Stability against breakup of d d d K⁻ μ⁻

Five point charges move in continuous three-dimensional space, with H = Σ pᵢ²/2mᵢ + Σᵢ<ⱼ qᵢqⱼ/rᵢⱼ and ħ = 1. Particles 1 to 5 are d, d, d, K⁻, μ⁻, with charges +1, +1, +1, −1, −1 and masses 17.75, 17.75, 17.75, 4.672, 1 in muon masses, so that energies are in muonic hartree. Only Coulomb forces act, and nothing decays. E is the bottom of the spectrum, at zero total momentum. No exclusion principle is imposed, as if identical particles were bosons or all had different internal states. Labels such as 14 name groups of particles. Is there a bound state, and by how much?

All bounds are rounded outwards (lower ones down, upper ones up). Percentages come from the printed numbers and, except the first trial function's, are rounded down.

By the HVZ theorem the continuum starts at the lowest breakup into two fragments. A trial energy proves binding only against lower bounds on those. A fragment with no attraction counts as 0, and a pair with attraction −g/r and ν = 1/mᵢ + 1/mⱼ has −g²/(2ν). Triples are bounded below by a verified local energy (Barta) or by their pairs, and quadruples by a splitting into triples. Upper bounds come from Gaussians or from their own breakups. Rounded outwards:
14 (d K⁻), 24, 34: g = 1, ν = 1/17.75 + 1/4.672, energy [−1.84926, −1.84925]
15 (d μ⁻), 25, 35: g = 1, ν = 1/17.75 + 1, energy [−0.47334, −0.47333]
124 (d d K⁻), 134, 234: [−1.99344, −1.98566], at least 7.3% below its pair 14
125 (d d μ⁻), 135, 235: [−0.53233, −0.53110], at least 12% below its pair 15
145 (d K⁻ μ⁻), 245, 345: [−1.85212, −1.84925], not shown to be below its pair 14
1234 (d d d K⁻): [−2.93635, −1.98566]
1235 (d d d μ⁻): [−0.85763, −0.53110]
1245 (d d K⁻ μ⁻), 1345, 2345: [−2.78925, −2.46865]

The breakups, up to symmetry, are:
fragments | their charges | energy
1245 + 3 | 0, +1 | [−2.78925, −2.46865]
124 + 35 | +1, 0 | [−2.46678, −2.45899]
125 + 34 | +1, 0 | [−2.38159, −2.38035]
1234 + 5 | +2, −1 | [−2.93635, −1.98566]
145 + 23 | −1, +2 | [−1.85212, −1.84925]
1235 + 4 | +2, −1 | [−0.85763, −0.53110]
123 + 45 | +3, −2 | 0
The threshold is in [−2.93635, −2.46865]. If the lowest breakup has oppositely charged fragments, their 1/r tail binds them. So it's enough to get below the breakups whose fragments aren't oppositely charged, which lie at or above −2.78925 (1245 + 3).

A first trial function is exp(−Σ aᵢⱼrᵢⱼ²), with a₁₄ = a₂₄ = a₃₄ = 0.63, a₁₅ = a₂₅ = a₃₅ = 0.13 and the rest zero. Its kinetic energy is (3/2)Σaν ≈ (3/2)(3 × 0.63 × 0.2704 + 3 × 0.13 × 1.056) ≈ 1.384. Each ⟨1/r⟩ is √(8/(πΩ)), where Ω is the pair's resistance in a network of conductances aᵢⱼ: Ω₁₂ = Ω₁₃ = Ω₂₃ = 2.632, Ω₁₄ = Ω₂₄ = Ω₃₄ = 1.406, Ω₁₅ = Ω₂₅ = Ω₃₅ = 3.441, Ω₄₅ = 3.093. The potential energy is 3 × 0.9836 − 3 × 1.346 − 3 × 0.8603 + 0.9074 ≈ −2.761. The total, about −1.377, is 53% short of −2.93635.

Sums of such Gaussians, symmetrized and with every aᵢⱼ locally optimized as a random search adds terms, under a growing cap on their widths, give in ball arithmetic the upper bounds U. Margins are relative, and rounded down.
Gaussians | U | margin below −2.93635 | below −2.46865 (no proof) | seconds
1 | −2.057 | −30.0% | −16.7% | 0.03
4 | −2.372 | −19.3% | −3.92% | 0.2
12 | −2.502 | −14.8% | 1.35% | 1.2
35 | −2.54267 | −13.5% | 2.99% | 3.5
100 | −2.55127 | −13.2% | 3.34% | 9.7
300 | −2.55245 | −13.1% | 3.39% | 49

The best U is 0.084 below the fragments' own upper bound, but two upper bounds prove nothing. Binding stays unproved until 1245 + 3 can be shown to lie above −2.55245. A separate splitting of H into triples gives E ≥ −4.1730, so the binding energy is at most 1.71.

In the last trial state (⟨1/r⟩ is rounded so as to raise the energy, and ⟨r⟩ is uncertified):
pairs | qᵢqⱼ | ⟨1/r⟩ | ⟨r⟩ | ⟨r⟩ of the pair alone
12, 13, 23 | +1 | 0.80354 | 1.72 | –
14, 24, 34 | −1 | 1.9356 | 1.13 | 0.406
15, 25, 35 | −1 | 0.81810 | 1.77 | 1.58
45 | +1 | 0.74581 | 1.82 | –